N-representability conditions along a potential curve: starting from 6 electrons in 5 orbitals of malononitrile

We compare three geometries.
A. Malononitrile (C₃H₂N₂, SMILES N#CCC#N, with its heavy atoms numbered from the left). Bond lengths in Å: C3–C4 1.45; C4–N5 1.14.
B. Malononitrile, with its C3–C4 bond stretched from 1.45 to 1.70 Å. Bond lengths in Å: C4–N5 1.14.
C. Malononitrile, with its C3–C4 bond stretched from 1.45 to 3.60 Å. Bond lengths in Å: C4–N5 1.14.

We keep 6 electrons in 5 atom-centred combinations of RHF/6-31G* orbitals, and freeze the other 28. They are 1 = sp(C3→C4), 2 = sp(C4→C3), 3 = sp(N5), 4 = p(C4), 5 = p(N5). At C, 1 = p(C3→C4).

H = Σ h_pq E_pq + ½ Σ (pq|rs)(E_pq E_rs − δ_qr E_ps), where E_pq = a_p†a_q + b_p†b_q, and a and b annihilate up and down electrons. Our bounds are for this finite model, defined by these rounded integrals, with h_pq = h_qp, (pq|rs) = (qp|rs) = (rs|pq) and all others zero. Repulsion integrals under 2 were replaced by their mean field. All energies are in millihartree. H leaves out the nuclear repulsion and the frozen electrons' energy, which change with the geometry, so only the gaps can be compared between geometries. Each integral is given at A/B/C.
h11 = −2008/−1836/−1032, h22 = −2587/−2530/−2178, h33 = −2814/−2798/−2680, h44 = −2425/−2359/−2147, h55 = −2662/−2647/−2524, h12 = −547/−352/−45, h13 = −13/−12/−23, h14 = 1/−1/−1, h15 = 5/3/1, h23 = 30/34/53, h24 = 4/4/0, h25 = −2/−2/−1, h45 = −157/−155/−154
(11|11) = 821/756/562, (11|22) = 530/455/193, (11|33) = 199/182/114, (11|44) = 385/338/160, (11|55) = 227/205/123, (22|22) = 851/790/610, (22|33) = 285/279/255, (22|44) = 635/609/535, (22|55) = 332/325/298, (33|33) = 769/770/762, (33|44) = 328/326/320, (33|55) = 661/662/654, (44|44) = 642/637/626, (44|55) = 389/387/385, (55|55) = 748/751/744
(12|12) = 15/12/3, (14|14) = 2/2/0, (23|23) = 2/2/0, (24|24) = 82/80/78, (25|25) = 3/4/3, (34|34) = 4/4/4, (35|35) = 91/91/90, (45|45) = 8/8/8
(11|12) = 6/−5/−17, (11|13) = −6/−6/−6, (11|14) = −3/0/0, (11|23) = 12/9/4, (11|45) = −12/−9/−2, (22|12) = 20/10/−4, (22|13) = −6/−5/−2, (22|14) = −2/−2/0, (22|23) = 23/18/0, (22|24) = 2/0/0, (22|45) = −21/−20/−17, (33|12) = 0/0/−3, (33|23) = −4/−4/−5, (33|45) = −21/−21/−21, (44|12) = 3/0/−4, (44|13) = −6/−5/−3, (44|14) = −2/0/0, (44|23) = 11/8/−8, (44|24) = 2/0/0, (44|45) = −6/−6/−5, (55|12) = 0/0/−4, (55|13) = −2/0/0, (55|23) = −2/−4/−9, (55|45) = −12/−11/−12
(14|24) = 4/2/3, (14|35) = 0/0/2, (15|24) = 2/0/2, (15|35) = 0/0/5, (24|25) = −12/−12/−11, (24|34) = −7/−7/−8, (24|35) = 6/7/8, (25|34) = 2/2/2, (25|35) = −7/−8/−7, (34|35) = −12/−12/−12

We want one set of conditions that bounds the energy E of the lowest singlet well at all three geometries. Which are needed where? The variational 2-RDM (two-electron reduced density matrix) lower bound, or bootstrap, is a semidefinite program. Its unknowns are the one- and two-body moments (expectation values), and it minimizes ⟨H⟩ under conditions that the true state meets. The moments that it finds, the minimizer, need not be those of any state. They can be taken real, and averaged over spin rotations. We start with the sum rules ⟨N⟩ = 6, ⟨E_pq N⟩ = 6⟨E_pq⟩ and ⟨S²⟩ = 0, and with ⟨O†O⟩ ≥ 0 for every O that removes two electrons (the P condition), adds two (Q) or moves one (G). At each step we try further conditions, going on to larger ones, up to a limit, if none gains much. We shortlist them by their results, and from that list keep the cheapest that lowers the largest gap at least two thirds as much as the best.

For orbital 1, say, α1 = a1†a1, β1 = b1†b1, α1′ = 1 − α1, n1 = E11, m1 = 2 − n1, q1 = n1 − 1, S1 is its spin, and z1 and s1 project on zero and single occupation. Numbers are computed in floating point unless they are called proved. Proved bounds are rounded outwards. Unproved energies and gains can be off by 1 in their last digit, as we round them so that they add up. Working uses the printed numbers, an expectation value given without working uses the unrounded moments, and a 0 may be a small number rounded.

The upper bounds come from trial states. Their main configurations are given as the number of electrons in each orbital, with their weights rounded down.
At A, the lowest singlet eigenvector is at −10475.752, with 11211 37.0%, 02211 15.5%, 20211 12.3%, 11202 10.6%, 11220 8.4%, 02202 5.1%.
At B, the lowest singlet eigenvector is at −9990.053, with 11211 39.1%, 02211 16.6%, 11202 10.8%, 20211 9.3%, 11220 8.8%, 02202 5.5%.
At C, the lowest singlet eigenvector is at −8619.077, with 11211 39.4%, 02211 22.2%, 11220 9.7%, 11202 9.3%, 02202 8.7%, 02220 3.8%.

Step 1. P, Q and G leave gaps of 1.670, 2.290 and 5.869.

We look at A. We show a few of the moments, rounded, in units of 10⁻⁴. We mostly pick ones that differ a lot from the trial state's, or that a test below depends on.
moment | meaning | trial state | minimizer
S1·S4 | spin correlation of sp(C3→C4) and p(C4) | −159 | −203
S1·S5 | spin correlation of sp(C3→C4) and p(N5) | 150 | 201
S2·S4 | spin correlation of sp(C4→C3) and p(C4) | 153 | 206
S2·S5 | spin correlation of sp(C4→C3) and p(N5) | −162 | −207
S4·S5 | spin correlation of p(C4) and p(N5) | −4910 | −4935
E41E42 | electrons from sp(C3→C4) to p(C4) and from sp(C4→C3) to p(C4) | −44 | −166
E42E52 | electrons from sp(C4→C3) to p(C4) and from sp(C4→C3) to p(N5) | 61 | 211
Against the trial state, the minimizer changes the terms of H that move no electrons by −3.24. Among the others, it saves most on moving two electrons from sp(C4→C3) to p(C4) and p(N5) (−0.36).

To find the numbered tests, we scan thousands of simple inequalities at the minimizer, and pick a few that it breaks, favouring short ones with a large estimated gain.

Erdahl's T2 condition is ⟨O†O + OO†⟩ ≥ 0 for any sum O of products of a creator followed by two annihilators. The three-body terms cancel.
(1) This tests the spins and occupations of sp(C4→C3), p(C4) and p(N5) with the T2 operators u = b5†a4a5 and v = b2†a2a4, writing (u,v) for ⟨u†v + vu†⟩.
(u,u) = ⟨α4α5β5′ + α4′α5′β5⟩ = ⟨½ s5 + ⅔ S4·S5⟩ = ½(6582) + ⅔(−4935) = 1
(v,v) = ⟨α2β2′α4 + α2′β2α4′⟩ = ⟨½ s2 + ⅔ S2·S4⟩ = ½(5721) + ⅔(206) ≈ 2998
(u,v) = ⟨a2†b5†b2a5⟩ = ⟨−⅔ S2·S5⟩ = −⅔(−207) = 138
For O = 20u − v, (O,O) = 400(1) + 2998 − 40(138) = −2122, which is impossible. The trial state gives 1040. Mixing in 2122/3162 ≈ 67% of the trial state would repair it, so alone it can close at most that much of the gap.

We look at B.
moment | meaning | trial state | minimizer
S1·S2 | spin correlation of sp(C3→C4) and sp(C4→C3) | −4401 | −4461
S1·S5 | spin correlation of sp(C3→C4) and p(N5) | 217 | 280
S2·S4 | spin correlation of sp(C4→C3) and p(C4) | 222 | 286
E53² | a pair from sp(N5) to p(N5) | −297 | −317
E42E52 | electrons from sp(C4→C3) to p(C4) and from sp(C4→C3) to p(N5) | 79 | 271
Against the trial state, the minimizer changes the terms of H that move no electrons by −4.12. Among the others, it saves most on moving two electrons from sp(C4→C3) to p(C4) and p(N5) (−0.46), then a pair from sp(N5) to p(N5) (−0.18).

T1 is like T2, but for products of three annihilators.
(2) This tests the amplitude for moving an electron from sp(N5) to sp(C4→C3) with the T1 operators u = a1a2b4, v = a1a3b4 and w = b1a2a4.
(u,u) = ⟨α1α2β4 + α1′α2′β4′⟩ = ⟨¼ + ¼ q1q2 + ¼ q1q4 + ¼ q2q4 + ⅓ S1·S2 − ⅓ S1·S4 − ⅓ S2·S4⟩ = 25
(v,v) = ⟨α1α3β4 + α1′α3′β4′⟩ = ⟨¼ + ¼ q1 + ¼ q4 − ¼ q1m3 + ¼ q1q4 − ¼ m3q4 + ⅓ S1·S3 − ⅓ S1·S4 − ⅓ S3·S4⟩ = 2241
(w,w) = ⟨β1α2α4 + β1′α2′α4′⟩ = ⟨¼ + ¼ q1q2 + ¼ q1q4 + ¼ q2q4 − ⅓ S1·S2 − ⅓ S1·S4 + ⅓ S2·S4⟩ = 3190
(u,v) = ⟨−a2†a3 + a2†a3α1 + a2†a3β4⟩ = ⟨⅙ E23q1 + ⅓ E23q4 − ⅙ E13E21 + ⅙ E43E24⟩ = −232
(u,w) = ⟨−a1†b4†b1a4⟩ = ⟨⅔ S1·S4⟩ = −188
(v,w) = 0
For O = 18u + 2v + w, (O,O) = 324(25) + 4(2241) + 3190 + 72(−232) + 36(−188) + 4(0) = −3218, which is impossible. The trial state gives 1465. So alone it can close at most 3218/4683 ≈ 69% of the gap.

We look at C.
moment | meaning | trial state | minimizer
s1 | p(C3→C4) singly occupied | 6354 | 6460
q1q4 | excess electrons in p(C3→C4) times excess electrons in p(C4) | 485 | 573
S1·S4 | spin correlation of p(C3→C4) and p(C4) | −479 | −598
S2·S4 | spin correlation of sp(C4→C3) and p(C4) | 423 | 569
E42² | a pair from sp(C4→C3) to p(C4) | −217 | −454
Against the trial state, the minimizer changes the terms of H that move no electrons by −6.94. Among the others, it saves most on moving a pair from sp(C4→C3) to p(C4) (−1.85), then a pair from sp(N5) to p(N5) (−1.06), then two electrons from sp(C4→C3) to p(C4) and p(N5) (−0.79).

(3) An odd number of electrons in p(C3→C4), p(C4) and p(N5) leaves a net spin. With Y = q1 − q4 − q5 and T = S1 + S4 + S5, Y + 2Tz is odd, so its square is at least 1, and averaging over rotations gives 3Y² + 4T² ≥ 3.
⟨Y²⟩ = ⟨3 − s1 − s4 − s5 − 2 q1q4 − 2 q1q5 + 2 q4q5⟩ = 30000 − 6460 − 6557 − 6579 − 2(573) − 2(−478) + 2(−3350) = 3514
⟨T²⟩ = ⟨¾ s1 + ¾ s4 + ¾ s5 + 2 S1·S4 + 2 S1·S5 + 2 S4·S5⟩ = ¾(6460) + ¾(6557) + ¾(6579) + 2(−598) + 2(477) + 2(−4868) = 4719
⟨3Y² + 4T² − 3⟩ = 3(3514) + 4(4719) − 30000 = −582, which is impossible. The trial state gives 466. So alone it can close at most 582/1048 ≈ 56% of the gap.

(4) This tests the amplitude for moving two electrons from p(C3→C4) and sp(C4→C3) to p(N5) with the T1 operators u = a1b1a2, v = a1a5b5 and w = a2b2a3.
(u,u) = ⟨α1β1α2 + α1′β1′α2′⟩ = ⟨½ − ½ s1 + ½ q1q2⟩ = 5000 − ½(6460) + ½(−3543) = −1.5, which is already impossible
(v,v) = ⟨α1α5β5 + α1′α5′β5′⟩ = ⟨½ − ½ s5 + ½ q1q5⟩ = 5000 − ½(6579) + ½(−478) = 1471.5
(w,w) = ⟨α2β2α3 + α2′β2′α3′⟩ = ⟨½ + ½ q2 − ½ s2 − ½ q2m3⟩ = 5000 + ½(3875) − ½(5862) − ½(485) = 3764
(u,v) = ⟨−a5†b5†b1a2⟩ = ⟨−½ E51E52⟩ = −½(−463) = 231.5
(u,w) = ⟨−a1†b1†b2a3⟩ = ⟨−½ E12E13⟩ = −½(508) = −254
(v,w) = 0
For O = 16u − 2v + w, (O,O) = 256(−1.5) + 4(1471.5) + 3764 − 64(231.5) + 32(−254) − 4(0) = −13678, which is impossible. The trial state gives 4917. So alone it can close at most 13678/18595 ≈ 74% of the gap.

Braces limit O to some orbitals. Three sets in braces give the orbitals for each of O's three factors. Doublet or quartet limits O to that spin. We can ask that a few orbitals have a positive reduced density matrix, with only the electron numbers and spins that the other orbitals can complete. Its higher moments are new unknowns, shared with any other condition on those orbitals.
A condition's cost is its number of Lagrange multipliers: one for an equation or inequality, and r(r + 1)/2 for each spin block with r rows, which makes 1000 for P, Q and G. Its gain is the rise in the bound when we add it and solve again.
To search for good orbitals for a type of condition, we estimate the gains of many choices at one geometry, solve with up to three of the most promising, and list the best at that geometry. Other candidates may just take the orbitals of a numbered test. In all we solve with 21 conditions, and list 14.
condition | cost | gain at A | gain at B | gain at C | largest gap
(1) alone | 1 | 0.202 | 0.243 | 0.000 | 5.869
(2) alone | 1 | 0.109 | 0.306 | 0.000 | 5.869
(4) alone | 1 | 0.000 | 0.002 | 0.838 | 5.031
(3) alone | 1 | 0.000 | 0.000 | 0.206 | 5.663
(4) with any coefficients | 6 | 0.081 | 0.139 | 0.979 | 4.890
T1 on {1}{4}{2,3} | 13 | 0.323 | 0.373 | 0.253 | 5.616
T2 on {4,5}†{1}{1,2} | 24 | 0.450 | 0.600 | 1.373 | 4.496
(3) for every choice of orbitals | 30 | 0.000 | 0.000 | 0.206 | 5.663
T1 on {1,2,3} | 37 | 0.051 | 0.060 | 0.633 | 5.236
T1 on {2,4,5} | 37 | 0.000 | 0.068 | 1.499 | 4.370
T2 on {4,5}†{1,2}{1,2} | 39 | 0.695 | 0.986 | 1.717 | 4.152
quartet T1 | 55 | 0.000 | 0.000 | 0.000 | 5.869
(1) for every choice of orbitals | 60 | 0.256 | 0.324 | 0.000 | 5.869
density matrix of {1,2,4} | 91 | 0.864 | 1.256 | 2.894 | 2.975
We keep the density matrix of {1,2,4}, and the gaps become 0.806, 1.034 and 2.975.

Step 2. The largest gap is at C.
moment | meaning | trial state | minimizer
s5 | p(N5) singly occupied | 6518 | 6561
q1q4 | excess electrons in p(C3→C4) times excess electrons in p(C4) | 485 | 534
S1·S4 | spin correlation of p(C3→C4) and p(C4) | −479 | −558
S2·S3 | spin correlation of sp(C4→C3) and sp(N5) | −31 | −74
E53² | a pair from sp(N5) to p(N5) | −292 | −370

(5) This tests the amplitude for moving two electrons from p(C3→C4) and sp(C4→C3) to p(N5) with the T2 operators u = b1†a4a5 and v = b5†a2a4.
(u,u) = ⟨β1′α4α5 + β1α4′α5′⟩ = ⟨¼ − ¼ q1q4 − ¼ q1q5 + ¼ q4q5 + ⅓ S1·S4 + ⅓ S1·S5 + ⅓ S4·S5⟩ = 2500 − ¼(534) − ¼(−499) + ¼(−3412) + ⅓(−558) + ⅓(452) + ⅓(−4851) ≈ −14.1, which is already impossible
(v,v) = ⟨α2α4β5′ + α2′α4′β5⟩ = ⟨¼ + ¼ q2q4 − ¼ q2q5 − ¼ q4q5 + ⅓ S2·S4 + ⅓ S2·S5 + ⅓ S4·S5⟩ = 2500 + ¼(−793) − ¼(771) − ¼(−3412) + ⅓(488) + ⅓(−538) + ⅓(−4851) ≈ 1328
(u,v) = ⟨a5†b5†b1a2⟩ = ⟨½ E51E52⟩ = ½(−237) = −118.5
For O = 16u + v, (O,O) = 256(−14.1) + 1328 + 32(−118.5) ≈ −6074, which is impossible. The trial state gives 4562. So alone it can close at most 6074/10636 ≈ 57% of the gap.

(6) X = q4 + q5, the electrons in p(C4) and p(N5) less 2, takes integer values, so X² ≥ X.
⟨X⟩ = ⟨q4 + q5⟩ = −598 + 699 = 101
⟨X²⟩ = ⟨2 − s4 − s5 + 2 q4q5⟩ = 20000 − 6555 − 6561 + 2(−3412) = 60
⟨½X(X − 1)⟩ = ½(60) − ½(101) = −20.5, which is impossible. The trial state gives 28.5. So alone it can close at most 20.5/49 ≈ 42% of the gap.

We solve with 14 conditions, and list 8.
condition | cost | gain at A | gain at B | gain at C | largest gap
(5) alone | 1 | 0.000 | 0.000 | 0.218 | 2.757
(6) alone | 1 | 0.000 | 0.000 | 0.061 | 2.914
density matrix of {4,5} | 15 | 0.000 | 0.000 | 0.061 | 2.914
T1 on {1,2,3} | 37 | 0.098 | 0.116 | 0.400 | 2.575
T2 on {1,2} | 39 | 0.000 | 0.000 | 0.000 | 2.975
T2 on {1,5}†{4}{2,5} | 46 | 0.000 | 0.000 | 0.222 | 2.753
quartet T1 | 55 | 0.000 | 0.000 | 0.000 | 2.975
density matrix of {2,4,5} | 91 | 0.595 | 0.711 | 1.309 | 1.666
We keep the density matrix of {2,4,5}, and the gaps become 0.211, 0.323 and 1.666.

Step 3. The largest gap is at C.
moment | meaning | trial state | minimizer
m3 | holes in sp(N5) | 562 | 627
q1m3 | excess electrons in p(C3→C4) times holes in sp(N5) | 37 | 82
S1·S3 | spin correlation of p(C3→C4) and sp(N5) | −363 | −400
E53² | a pair from sp(N5) to p(N5) | −292 | −376
E21m1 | an electron from p(C3→C4) to sp(C4→C3), times holes in p(C3→C4) | 6307 | 6247

(7) This tests the amplitude for moving an electron from p(C3→C4) to sp(C4→C3) with the T1 operators u = a1b1a3, v = b1a2a3 and w = a1a2b3.
(u,u) = ⟨α1β1α3 + α1′β1′α3′⟩ = ⟨½ + ½ q1 − ½ s1 − ½ q1m3⟩ = 111
(v,v) = ⟨β1α2α3 + β1′α2′α3′⟩ = ⟨¼ + ¼ q1 + ¼ q2 + ¼ q1q2 − ¼ q1m3 − ¼ q2m3 − ⅓ S1·S2 − ⅓ S1·S3 + ⅓ S2·S3⟩ = 3145
(w,w) = ⟨α1α2β3 + α1′α2′β3′⟩ = ⟨¼ + ¼ q1 + ¼ q2 + ¼ q1q2 − ¼ q1m3 − ¼ q2m3 + ⅓ S1·S2 − ⅓ S1·S3 − ⅓ S2·S3⟩ = 315
(u,v) = ⟨−a2†a1β1 + a2†a1α3′⟩ = ⟨−½ E21 + ½ E21m1 + ⅙ E21m3 + ⅙ E23E31⟩ = −633
(u,w) = ⟨−a2†b3†b1a3⟩ = ⟨⅙ E21m3 − ⅓ E23E31⟩ = 73
(v,w) = ⟨−a1†b3†b1a3⟩ = ⟨⅔ S1·S3⟩ = −266
For O = 15u + 3v − w, (O,O) = 225(111) + 9(3145) + 315 + 90(−633) − 30(73) − 6(−266) = −3969, which is impossible. The trial state gives 2045.

(8) This tests the amplitude for moving an electron from p(C3→C4) to sp(C4→C3) with the T2 operators u = b3†a1a3, v = b2†a1a3 and w = b2†a2a3.
(u,u) = ⟨α1α3β3′ + α1′α3′β3⟩ = ⟨½ m3 − z3 + ⅔ S1·S3⟩ = 20
(v,v) = ⟨α1β2′α3 + α1′β2α3′⟩ = ⟨¼ + ¼ q1 − ¼ q2 − ¼ q1q2 − ¼ q1m3 + ¼ q2m3 + ⅓ S1·S2 + ⅓ S1·S3 + ⅓ S2·S3⟩ = 123
(w,w) = ⟨α2β2′α3 + α2′β2α3′⟩ = ⟨½ s2 + ⅔ S2·S3⟩ = 2902
(u,v) = ⟨−b2†b3α1 + b2†b3α3′⟩ = ⟨−⅓ E23 + ½ E23m3 − ⅓ E23q1 − ⅙ E13E21⟩ = 33
(u,w) = ⟨−a1†b2†b3a2⟩ = ⟨−⅙ E13 − ⅙ E13q2 − ⅓ E23E12⟩ = 242
(v,w) = ⟨a2†a1 − a2†a1β2 − a2†a1α3′⟩ = ⟨½ E21 − ½ E21n2 − ⅙ E21m3 − ⅙ E23E31⟩ = 561
For O = 5u + 3v − w, (O,O) = 25(20) + 9(123) + 2902 + 30(33) − 10(242) − 6(561) = −287, which is impossible. The trial state gives 339.

We solve with 12 conditions, and list 8.
condition | cost | gain at A | gain at B | gain at C | largest gap
(8) with any coefficients | 6 | 0.000 | 0.000 | 0.051 | 1.615
(7) with any coefficients | 6 | 0.000 | 0.000 | 0.136 | 1.530
T2 on {4,5}†{1}{1,2} | 24 | 0.000 | 0.000 | 0.018 | 1.648
quartet T1 | 55 | 0.000 | 0.000 | 0.000 | 1.666
density matrix of {1,2,3} | 91 | 0.055 | 0.082 | 0.428 | 1.238
density matrices of {1,2,3} and {1,4,5} | 182 | 0.077 | 0.122 | 0.567 | 1.099
T2 on {4,5}†{1,2,3}{1,2,3} | 192 | 0.012 | 0.003 | 0.193 | 1.473
T1 on {2,3,4,5} | 220 | 0.012 | 0.004 | 0.227 | 1.439
We keep the density matrix of {1,2,3}, and the gaps become 0.156, 0.241 and 1.238.

Step 4. The largest gap is at C.
moment | meaning | trial state | minimizer
m3 | holes in sp(N5) | 562 | 618
S1·S2 | spin correlation of p(C3→C4) and sp(C4→C3) | −4329 | −4287
S1·S3 | spin correlation of p(C3→C4) and sp(N5) | −363 | −398
E13 | an electron from sp(N5) to p(C3→C4) | 2313 | 2386
E42² | a pair from sp(C4→C3) to p(C4) | −217 | −256

T2′ extends T2 by letting each of its two squares add its own single annihilators, on any of the same orbitals, to O.
We solve with 20 conditions, and list 10. From a long list like this one we also drop some at random, but never the best of all at that geometry.
condition | cost | gain at A | gain at B | gain at C | largest gap
T2 on {1,2} | 39 | 0.000 | 0.000 | 0.000 | 1.238
T2 on {4,5}†{1,2}{1,2} | 39 | 0.002 | 0.001 | 0.028 | 1.210
density matrices of {1,2,5} and {1,4,5} | 182 | 0.043 | 0.056 | 0.243 | 0.995
T1 on {2,3,4,5} | 220 | 0.007 | 0.012 | 0.209 | 1.029
density matrices of {1,2,5}, {1,3,4} and {1,4,5} | 273 | 0.055 | 0.085 | 0.360 | 0.878
density matrix of {2,3,4,5} | 475 | 0.129 | 0.223 | 1.174 | 0.064
T2 on {1,2,4,5}†{1,4}{1,5} | 484 | 0.004 | 0.001 | 0.028 | 1.210
all of T1 | 875 | 0.098 | 0.122 | 0.508 | 0.730
T2 on {2,4,5}†{1,2,3,4}{1,2,3,4} | 1347 | 0.043 | 0.044 | 0.234 | 1.004
T2′ on {2,4,5}†{1,2,3}{1,2,4} | 1549 | 0.035 | 0.034 | 0.217 | 1.021
We keep the density matrix of {2,3,4,5}, and the gaps become 0.027, 0.018 and 0.064.

The non-parallelity error, the largest gap less the smallest, has gone from 4.199 to 0.046. For comparison, P, Q and G would leave 0.102, 0.200 and 0.873 with all of T1 at a cost of 875, or 0.003, 0.011 and 0.132 with all of T2′ at a cost of 10455.

For the conditions that we kept, the Lagrange multipliers write H as a constant plus terms with nonnegative expectation values (a sum-of-squares certificate, too long to print). Rounding them and the trial states, checking in exact arithmetic and rounding the result outwards proves −10475.780 ≤ E(A) ≤ −10475.752, −9990.072 ≤ E(B) ≤ −9990.053 and −8619.141 ≤ E(C) ≤ −8619.076.
Evaluating the certificate in the trial state shows where the remaining gap at C is, rounded so as to add up: 0.001 in P, 0.026 in Q, 0.026 in G, 0.006 in the density matrix of {1,2,4}, 0.003 in the density matrix of {1,2,3} and 0.002 in the density matrix of {2,3,4,5}. The other condition has under 0.001.